He₂³⁺ at a bond length of 1.5, lowest πg state: bounding the mean inverse distance from a nucleus from both sides by a moment bootstrap

An electron moves around two fixed nuclei on the z axis: A, of charge 2, at z = −0.75, and B, of charge 2, at z = 0.75. Its distances are a from A and b from B. E is the lowest level with angular momentum 1 about the z axis that is odd in z. In atomic units, without the constant Coulomb energy between A and B,
  H = −∇²/2 + V, with V = −2/a − 2/b.
Take it as known from a trial state that E ≤ −0.918742. The trial state's other means are not bounds, however. The task is to bound the mean inverse distance from a nucleus in the exact state, without a basis set.

Use the prolate spheroidal coordinates λ = 2(a + b)/3 and μ = 2(a − b)/3, and let p = λ² − μ², so that λ ≥ 1, −1 ≤ μ ≤ 1 and V = −16λ/(3p). The lowest state is unique and has no nodes beyond those that its symmetry forces, so it is χ times a function of λ and μ that is even in μ, where χ = (x + iy)z. As ∇²χ = 0, ∇²(χf) = χΔf, where Δf = ∇²f + 2∇χ·∇f/χ. Then
  |∇λ|² = 16(λ² − 1)/(9p), |∇μ|² = 16(1 − μ²)/(9p), ∇λ·∇μ = 0, Δλ = 32λ/(3p) − 32/(9λp), Δμ = 32/(9μp) − 32μ/(3p).
The quantity to bound is the mean of O = 4λ/(3p). In the trial state, which comes from a large variational calculation, this mean is about 0.466 (computed).

Let ψ be the lowest state, ⟨X⟩ the mean of X with weight |ψ|², and g = ∇ ln(ψ/χ). For any function f, ⟨f(H − E)⟩ = 0, which after integrating by parts reads
  ⟨f|g|²/2 + f(V − E) − Δf/4⟩ = 0.
For any vector field Y, integrating by parts gives
  ⟨Y·g + div Y/2⟩ = 0,
where div includes the weight |χ|², so that div(h∇v) = ∇h·∇v + hΔv. Here Y and ∇f must stay bounded near the charges, have no jumps, and grow at most like a power, so that no boundary term is left. The bootstrap keeps a few of these identities, forgets that they come from a wave function, and allows any probability distribution of the configuration and of g that satisfies them. The bound is the most extreme mean of any allowed distribution. An identity that this distribution already satisfies can't improve it alone. One that it violates may not either, if other distributions tie with it. To prove a bound, add the identities with multipliers, so that f and Y become sums. Completing the square in g gives
  ⟨f(V − E) − Δf/4 + div Y/2 − |Y|²/(2f)⟩ ≤ 0, provided that f ≥ 0.
As f ≥ 0, this stays true with E raised to −0.918742. Call the function in these brackets U. Then if O + U ≥ C everywhere, ⟨O⟩ ≥ C, and if O − U ≤ C everywhere, ⟨O⟩ ≤ C. “Proved” means that this was verified rigorously for all configurations by Bernstein subdivision. Proved bounds are rounded outwards. Limits are for ε → 0⁺, and a vanishing probability can still add to a mean that is large there. The distributions are rounded, so they meet even the kept identities only to within about 3% of their terms.

Each round scans a list of 26 simple identities for single additions, taking each f with its matching Y. It also looks for groups, by adding all the identities up to some degree and, if they gain, dropping the least useful in turn. It sets aside additions that gain too little, are numerically doubtful, or would bring more than 6 new identities or 14 in all. Of the rest it keeps the one with the largest estimate of ln(old gap/new gap)/(n + 1), even if another has a better bound. Here n is the number of identities added, and the gap is to the trial state's mean of O. Any other additions shown are picked afterwards, and only if their bounds are worse and don't nearly tie. The tests on the distributions also come afterwards, and play no part in the choice.

First the lower bound. Start with (1) and (2):
  (1) f = 1: ⟨|g|²⟩/2 − 16⟨λ/p⟩/3 − E = 0.
  (2) Y = ∇λ: ⟨∇λ·g⟩ + 16⟨λ/p⟩/3 − 16⟨1/(λp)⟩/9 = 0.
With f = 0.31 and Y = 0.1∇λ, ⟨O⟩ ≥ 0.25 is proved.

Round 1. Some of the candidate identities:
  (3) Y = μ∇μ: ⟨μ∇μ·g⟩ + 8⟨1/p⟩/3 − 56⟨μ²/p⟩/9 = 0.
  (4) f = λ: ⟨λ|g|²⟩/2 + 8⟨1/(λp)⟩/9 − 8⟨λ/p⟩/3 − 16⟨λ²/p⟩/3 − E⟨λ⟩ = 0.
  (5) Y = μ²∇λ: ⟨μ²∇λ·g⟩ + 16⟨λμ²/p⟩/3 − 16⟨μ²/(λp)⟩/9 = 0.
  (6) Y = λ∇λ: ⟨λ∇λ·g⟩ + 56⟨λ²/p⟩/9 − 8⟨1/p⟩/3 = 0.
Adding identities to those kept so far would give (computed):
  (3): ⟨O⟩ ≥ 0.271
  (5): no gain (meaning under about 1% of what is left to gain)
  (4) and (6): ⟨O⟩ ≥ 0.437
Keep (4) and (6). Leaving one of them out would give, for example (computed):
  (4) alone: ⟨O⟩ ≥ 0.356
With f = 0.394λ − 0.376 and Y = (0.4λ − 0.4)∇λ, ⟨O⟩ ≥ 0.436 is proved.
The allowed distribution with the smallest ⟨O⟩ is about this one (computed), which no wave function has:
  probability 0.84 at λ = 4.03, μ = 1 (on the axis, 2.3 from B), with g = −∇λ
  probability 0.16 at λ = 1.5, μ = 0 (in the midplane), with g = −0.93∇λ

Round 2. Some of the candidate identities, tested on this distribution with E = −0.918742:
  (3) as above.
    Here the left side is 0 + 0.337 − 0.343 ≈ −0.006.
  (7) Y = λ²μ∇μ: ⟨λ²μ∇μ·g⟩ + 8⟨λ²/p⟩/3 − 56⟨λ²μ²/p⟩/9 = 0.
    Here the left side is 0 + 2.81 − 5.57 ≈ −2.76.
  (5) as above.
    Here the left side is −1.49 + 1.18 − 0.02 ≈ −0.33.
Adding identities to those kept so far would give (computed):
  (3): no gain
  (7): ⟨O⟩ ≥ 0.4596
  (5): ⟨O⟩ ≥ 0.4398
Keep (7). With f = 0.503λ − 0.251 and Y = (0.5λ − 0.16)∇λ − 0.012λ²μ∇μ, ⟨O⟩ ≥ 0.4593 is proved.
The allowed distribution with the smallest ⟨O⟩ is about this one (computed), which no wave function has:
  probability 0.44 at λ = 4.4, μ = 0 (in the midplane), with g = −1.04∇λ
  probability 0.4 at λ = 3.24, μ = 1 (on the axis, 1.7 from B), with g = −1.06∇λ + 0.091∇μ
  probability 0.16 at λ = 1.5, μ = 0 (in the midplane), with g = −1.17∇λ

Round 3. Some of the candidate identities, tested on this distribution with E = −0.918742:
  (8) Y = λμ∇μ: ⟨λμ∇μ·g⟩ + 8⟨λ/p⟩/3 − 56⟨λμ²/p⟩/9 = 0.
    Here the left side is 0 + 0.915 − 0.849 ≈ 0.066.
  (3) as above.
    Here the left side is 0 + 0.363 − 0.262 ≈ 0.101.
  (5) as above.
    Here the left side is −0.754 + 0.728 − 0.023 ≈ −0.049.
  (9) f = μ²: ⟨μ²|g|²⟩/2 − 8⟨1/p⟩/3 + 56⟨μ²/p⟩/9 − 16⟨λμ²/p⟩/3 − E⟨μ²⟩ = 0.
    Here the left side is 0.400 − 0.363 + 0.262 − 0.728 + 0.367 ≈ −0.062.
  (10) Y = μ³∇μ: ⟨μ³∇μ·g⟩ + 40⟨μ²/p⟩/9 − 8⟨μ⁴/p⟩ = 0.
    Here the left side is 0 + 0.187 − 0.337 ≈ −0.150.
Adding identities to those kept so far would give (computed):
  (8): ⟨O⟩ ≥ 0.4598
  (3): ⟨O⟩ ≥ 0.4606
  (5) and (9): ⟨O⟩ ≥ 0.4642
  (10): ⟨O⟩ ≥ 0.4603
Keep (5) and (9). Leaving one of them out would give, for example (computed):
  (5) alone: ⟨O⟩ ≥ 0.4598
  (9) alone: ⟨O⟩ ≥ 0.4607
With f = −0.2098 + 0.5182λ − 0.08μ² and Y = (−0.15 + 0.52λ − 0.027μ²)∇λ − 0.0214λ²μ∇μ, ⟨O⟩ ≥ 0.46419 is proved.
The allowed distribution with the smallest ⟨O⟩ is about this one (computed), which no wave function has:
  probability 0.51 at λ = 4.47, μ = 0.58 (2.9 from B), with g = −1.04∇λ + 0.12∇μ
  probability 0.25 at λ = 3.12, μ = 0.85 (1.7 from B), with g = −1.08∇λ + 0.13∇μ
  probability 0.24 at λ = 1.84, μ = 0.6 (0.93 from B), with g = −1.11∇λ + 0.061∇μ

Round 4. Some of the candidate identities, tested on this distribution with E = −0.918742:
  (3) as above.
    Here the left side is 0.007 + 0.355 − 0.357 ≈ 0.005.
  (11) Y = λμ²∇λ: ⟨λμ²∇λ·g⟩ + 56⟨λ²μ²/p⟩/9 − 8⟨μ²/p⟩/3 = 0.
    Here the left side is −2.67 + 2.90 − 0.15 ≈ 0.08.
  (8) as above.
    Here the left side is 0.020 + 0.929 − 0.959 ≈ −0.010.
Adding identities to those kept so far would give (computed):
  (3): ⟨O⟩ ≥ 0.46451
  (11): ⟨O⟩ ≥ 0.46459
  (3) and (8): ⟨O⟩ ≥ 0.46489
  (8): ⟨O⟩ ≥ 0.46433
Keep (3) and (8). With f = 0.528λ − 0.2597 and Y = (−0.16 + 0.53λ − 0.027μ²)∇λ + (0.11μ − 0.1λμ + 0.0076λ²μ)∇μ, ⟨O⟩ ≥ 0.46485 is proved.

Now the upper bound. Start with (1) and (2).
With f = 0.35 and Y = 0.9∇λ, ⟨O⟩ ≤ 1.74 is proved.
The allowed distribution with the largest ⟨O⟩ is about this one (computed), which no wave function has:
  probability 1 at λ = 1/ε + 1, μ = 0 (far away, in the midplane), with g = −2.57∇λ
  probability 2.6ε at λ = 1 + ε, μ = 1 (at B), with g = −2.57∇λ

Round 1. Some of the candidate identities, tested on this distribution with E = −0.918742:
  (4) as above.
    Here the left side tends to +∞.
  (6) as above.
    Here the left side tends to −∞.
  (8) as above.
    Here the left side is 0 + 3.47 − 8.09 ≈ −4.62.
  (3) as above.
    Here the left side is 0 + 3.47 − 8.09 ≈ −4.62.
  (5) as above.
    Here the left side is 0 + 6.93 − 2.31 ≈ 4.62.
Adding identities to those kept so far would give (computed):
  (4) and (6): ⟨O⟩ ≤ 0.86
  (8): ⟨O⟩ ≤ 0.95
  (5): no gain
  (3) and (4): ⟨O⟩ ≤ 0.63
Keep (3) and (4). Leaving one of them out would give, for example (computed):
  (4) alone: ⟨O⟩ ≤ 0.86
  (3) alone: ⟨O⟩ ≤ 0.93
With f = 0.6 + 0.1λ and Y = 1.3∇λ − 0.23μ∇μ, ⟨O⟩ ≤ 0.635 is proved.
The allowed distribution with the largest ⟨O⟩ is about this one (computed), which no wave function has:
  probability 0.87 at λ = 2.88, μ = 0.95 (1.4 from B), with g = −1.46∇λ + 0.25∇μ
  probability 0.13 at λ = 1, μ = 0 (between A and B, in the midplane), with g = −1.86∇λ

Round 2. Some of the candidate identities, tested on this distribution with E = −0.918742:
  (9) as above.
    Here the left side is 1.47 − 0.66 + 0.66 − 1.63 + 0.72 ≈ 0.56.
  (5) as above.
    Here the left side is −2.01 + 1.63 − 0.07 ≈ −0.45.
  (6) as above.
    Here the left side is −6.42 + 6.88 − 0.66 ≈ −0.20.
  (12) f = λ²: ⟨λ²|g|²⟩/2 + 8⟨1/p⟩/3 − 56⟨λ²/p⟩/9 − 16⟨λ³/p⟩/3 − E⟨λ²⟩ = 0.
    Here the left side is 13.5 + 0.7 − 6.9 − 15.7 + 6.7 ≈ −1.7.
  (13) Y = λ²∇λ: ⟨λ²∇λ·g⟩ + 64⟨λ³/p⟩/9 − 32⟨λ/p⟩/9 = 0.
    Here the left side is −18.5 + 20.9 − 1.7 ≈ 0.7.
  (14) f = λ³: ⟨λ³|g|²⟩/2 + 16⟨λ/p⟩/3 − 32⟨λ³/p⟩/3 − 16⟨λ⁴/p⟩/3 − E⟨λ³⟩ = 0.
    Here the left side is 38.9 + 2.5 − 31.4 − 43.9 + 19.2 ≈ −14.7.
  (15) Y = λ³∇λ: ⟨λ³∇λ·g⟩ + 8⟨λ⁴/p⟩ − 40⟨λ²/p⟩/9 = 0.
    Here the left side is −53.2 + 65.8 − 4.9 ≈ 7.7.
Adding identities to those kept so far would give (computed):
  (5) and (9): ⟨O⟩ ≤ 0.621
  (5): ⟨O⟩ ≤ 0.621
  (6): ⟨O⟩ ≤ 0.622
  (12) and (13): no gain
  (12), (13), (14) and (15): ⟨O⟩ ≤ 0.503
Keep (12), (13), (14) and (15). Leaving one of them out would give, for example (computed):
  (12), (13) and (14) alone: ⟨O⟩ ≤ 0.532
  (12), (14) and (15) alone: ⟨O⟩ ≤ 0.542
With f = 0.783 + 0.978λ − 0.37λ² + 0.031λ³ and Y = (2.56 − 0.19λ² + 0.02λ³)∇λ − 0.285μ∇μ, ⟨O⟩ ≤ 0.504 is proved.
The allowed distribution with the largest ⟨O⟩ is about this one (computed), which no wave function has:
  probability 0.487 at λ = 2.75, μ = 0 (in the midplane), with g = −1.17∇λ
  probability 0.28 at λ = 5.1, μ = 0 (in the midplane), with g = −1.05∇λ
  probability 0.22 at λ = 2.3, μ = 0.963 (1.0 from B), with g = −1.24∇λ + 0.19∇μ
  probability 0.009 at λ = 1, μ = 0.83 (between A and B, 0.13 from B), with g = −1.68∇λ + 0.17∇μ
  probability 0.004 at λ = 6.1, μ = 0 (in the midplane), with g = −1.7∇λ

Round 3. Some of the candidate identities, tested on this distribution with E = −0.918742:
  (9) as above.
    Here the left side is 0.274 − 0.412 + 0.415 − 0.680 + 0.193 ≈ −0.210.
  (5) as above.
    Here the left side is −0.442 + 0.680 − 0.072 ≈ 0.166.
  (6) as above.
    Here the left side is −6.15 + 6.64 − 0.41 ≈ 0.08.
  (8) as above.
    Here the left side is 0.005 + 1.01 − 0.79 ≈ 0.23.
  (7) as above.
    Here the left side is 0.009 + 2.84 − 1.66 ≈ 1.19.
Adding identities to those kept so far would give (computed):
  (5) and (9): ⟨O⟩ ≤ 0.498
  (6): ⟨O⟩ ≤ 0.501
  (6), (7) and (8): ⟨O⟩ ≤ 0.493
  (8): ⟨O⟩ ≤ 0.501
Keep (6), (7) and (8). Leaving one of them out would give, for example (computed):
  (6) and (7) alone: ⟨O⟩ ≤ 0.499
  (6) and (8) alone: ⟨O⟩ ≤ 0.501
With f = 0.03 + 1.846λ − 0.588λ² + 0.0474λ³ and Y = (2.1 + 0.8λ − 0.425λ² + 0.04λ³)∇λ + (−0.17μ − 0.14λμ + 0.03λ²μ)∇μ, ⟨O⟩ ≤ 0.494 is proved.
One more round was tried, but did not end in a better proved bound.

Together, 0.46485 ≤ ⟨O⟩ ≤ 0.494.